Local energies for the spin-1/2 XXZ model on a graph of six sites and seven bonds

The bonds ⟨ij⟩ are 1–2, 1–3, 2–3, 3–4, 3–5, 4–6, 5–6. H = Σ J [Δ SᵢᶻSⱼᶻ − SᵢˣSⱼˣ − SᵢʸSⱼʸ], in the sector whose total Sᶻ is N below its maximum. Enclose the lowest eigenvalue E₀ for
  (a) N = 3; J = 4; Δ = −1/2
  (b) N = 3; J = 4; Δ = 1
  (c) N = 3; J = 4; Δ = 0

Bounds are rounded outwards (lower ones down, upper ones up). Percentages come from the rounded numbers as printed.

(a) No off-diagonal element is positive, so by Perron–Frobenius some ground state is nonnegative and has every symmetry. Up to the site permutations (1 2) and (4 5), and flipping all spins, the amplitudes (with their weights) are ψ₁ on ↓↓↓↑↑↑ (2), ψ₂ on ↓↓↑↓↑↑ (4), ψ₃ on ↓↓↑↑↑↓ (2), ψ₄ on ↓↑↓↓↑↑ (8), ψ₅ on ↓↑↓↑↑↓ (4). The weight w counts the configurations that share an amplitude. H is symmetric for the squared norm Σ wψ², and ⟨H⟩ = Σ wψ(Hψ)/Σ wψ². On the amplitudes, H acts as
  (Hψ)₁ = −(3/2)ψ₁ − 4ψ₂
  (Hψ)₂ = −2ψ₁ + (1/2)ψ₂ − 2ψ₃ − 4ψ₄
  (Hψ)₃ = −4ψ₂ + (1/2)ψ₃ − 4ψ₅
  (Hψ)₄ = −2ψ₂ − (3/2)ψ₄ − 4ψ₅
  (Hψ)₅ = −2ψ₃ − 8ψ₄ + (1/2)ψ₅
The row sums are −11/2, −15/2, −15/2, −15/2, −19/2, so E₀ ≥ −19/2 (Gershgorin).

For any positive ψ, the lowest level is a weighted average of the entry-by-entry ratios Hψ/ψ, as the overlap of ψ with that nonnegative ground state shows. So the least ratio is a lower bound (Barta), while ⟨H⟩ is an upper bound. ψ = (3, 5, 5, 5, 6) gives Hψ = (−49/2, −67/2, −83/2, −83/2, −47), with ratios of about −8.17, −6.7, −8.3, −8.3, −7.83. The least gives E₀ ≥ −83/10 = −8.3, and ⟨H⟩ = (−147 − 670 − 415 − 1660 − 1128)/(18 + 100 + 50 + 200 + 144) = −1005/128 ≤ −7.8515.

ψ = (9, 14, 16, 16, 19) gives Hψ = (−139/2, −107, −124, −128, −301/2), with ratios of about −7.72, −7.64, −7.75, −8, −7.92. The least gives E₀ ≥ −8, and ⟨H⟩ = (−1251 − 5992 − 3968 − 16384 − 11438)/(162 + 784 + 512 + 2048 + 1444) = −4337/550 ≤ −7.8854.

ψ = (29, 46, 53, 55, 65) gives Hψ = (−455/2, −361, −835/2, −869/2, −1027/2), with ratios of about −7.84, −7.85, −7.88, −7.9, −7.9. The least gives E₀ ≥ −79/10 = −7.9, and ⟨H⟩ = (−13195 − 66424 − 44255 − 191180 − 133510)/(1682 + 8464 + 5618 + 24200 + 16900) ≤ −7.8883.

Hence −7.9 ≤ E₀ ≤ −7.8883, a gap of 0.18% of the trial energy's depth below the best unsymmetrized configuration (at −3/2). Numerically (uncertified) E₀ ≈ −7.8884, so the lower bound has over 99% of the slack.

(b) Now
  (Hψ)₁ = 3ψ₁ − 4ψ₂
  (Hψ)₂ = −2ψ₁ − ψ₂ − 2ψ₃ − 4ψ₄
  (Hψ)₃ = −4ψ₂ − ψ₃ − 4ψ₅
  (Hψ)₄ = −2ψ₂ − 3ψ₄ − 4ψ₅
  (Hψ)₅ = −2ψ₃ − 8ψ₄ − 7ψ₅
The row sums are −1, −9, −9, −9, −17, so E₀ ≥ −17.

ψ = (1, 2, 3, 3, 6) gives Hψ = (−5, −22, −35, −37, −72), with ratios of about −5, −11, −11.67, −12.33, −12. The least gives E₀ ≥ −37/3 ≥ −12.3334, and ⟨H⟩ = (−10 − 176 − 210 − 888 − 1728)/(2 + 16 + 18 + 72 + 144) = −251/21 ≤ −11.9523.

ψ = (2, 6, 9, 10, 19) gives Hψ = (−18, −68, −109, −118, −231), with ratios of about −9, −11.33, −12.11, −11.8, −12.16. The least gives E₀ ≥ −231/19 ≥ −12.1579, and ⟨H⟩ = (−72 − 1632 − 1962 − 9440 − 17556)/(8 + 144 + 162 + 800 + 1444) ≤ −11.9867.

ψ = (5, 18, 30, 32, 63) gives Hψ = (−57, −216, −354, −384, −757), with ratios of about −11.4, −12, −11.8, −12, −12.02. The least gives E₀ ≥ −757/63 ≥ −12.0159, and ⟨H⟩ = (−570 − 15552 − 21240 − 98304 − 190764)/(50 + 1296 + 1800 + 8192 + 15876) ≤ −11.9949.

Hence −12.0159 ≤ E₀ ≤ −11.9949, a gap of 0.30% of the trial energy's depth below the best unsymmetrized configuration (at −5). Numerically E₀ ≈ −11.9952, so the lower bound has 99% of the slack.

(c) Now
  (Hψ)₁ = −4ψ₂
  (Hψ)₂ = −2ψ₁ − 2ψ₃ − 4ψ₄
  (Hψ)₃ = −4ψ₂ − 4ψ₅
  (Hψ)₄ = −2ψ₂ − 2ψ₄ − 4ψ₅
  (Hψ)₅ = −2ψ₃ − 8ψ₄ − 2ψ₅
The row sums are −4, −8, −8, −8, −12, so E₀ ≥ −12.

ψ = (2, 3, 3, 3, 4) gives Hψ = (−12, −22, −28, −28, −38), with ratios of about −6, −7.33, −9.33, −9.33, −9.5. The least gives E₀ ≥ −19/2 = −9.5, and ⟨H⟩ = (−48 − 264 − 168 − 672 − 608)/(8 + 36 + 18 + 72 + 64) = −80/9 ≤ −8.8888.

ψ = (4, 9, 12, 12, 17) gives Hψ = (−36, −80, −104, −110, −154), with ratios of about −9, −8.89, −8.67, −9.17, −9.06. The least gives E₀ ≥ −55/6 ≥ −9.1667, and ⟨H⟩ = (−288 − 2880 − 2496 − 10560 − 10472)/(32 + 324 + 288 + 1152 + 1156) = −3337/369 ≤ −9.0433.

ψ = (16, 36, 47, 50, 70) gives Hψ = (−144, −326, −424, −452, −634), with ratios of about −9, −9.06, −9.02, −9.04, −9.06. The least gives E₀ ≥ −317/35 ≥ −9.0572, and ⟨H⟩ = (−4608 − 46944 − 39856 − 180800 − 177520)/(512 + 5184 + 4418 + 20000 + 19600) ≤ −9.0463.

Hence −9.0572 ≤ E₀ ≤ −9.0463, a gap of 0.12% of the trial energy's depth below the best unsymmetrized configuration (at 0). Numerically E₀ ≈ −9.04632, so the lower bound has over 99% of the slack.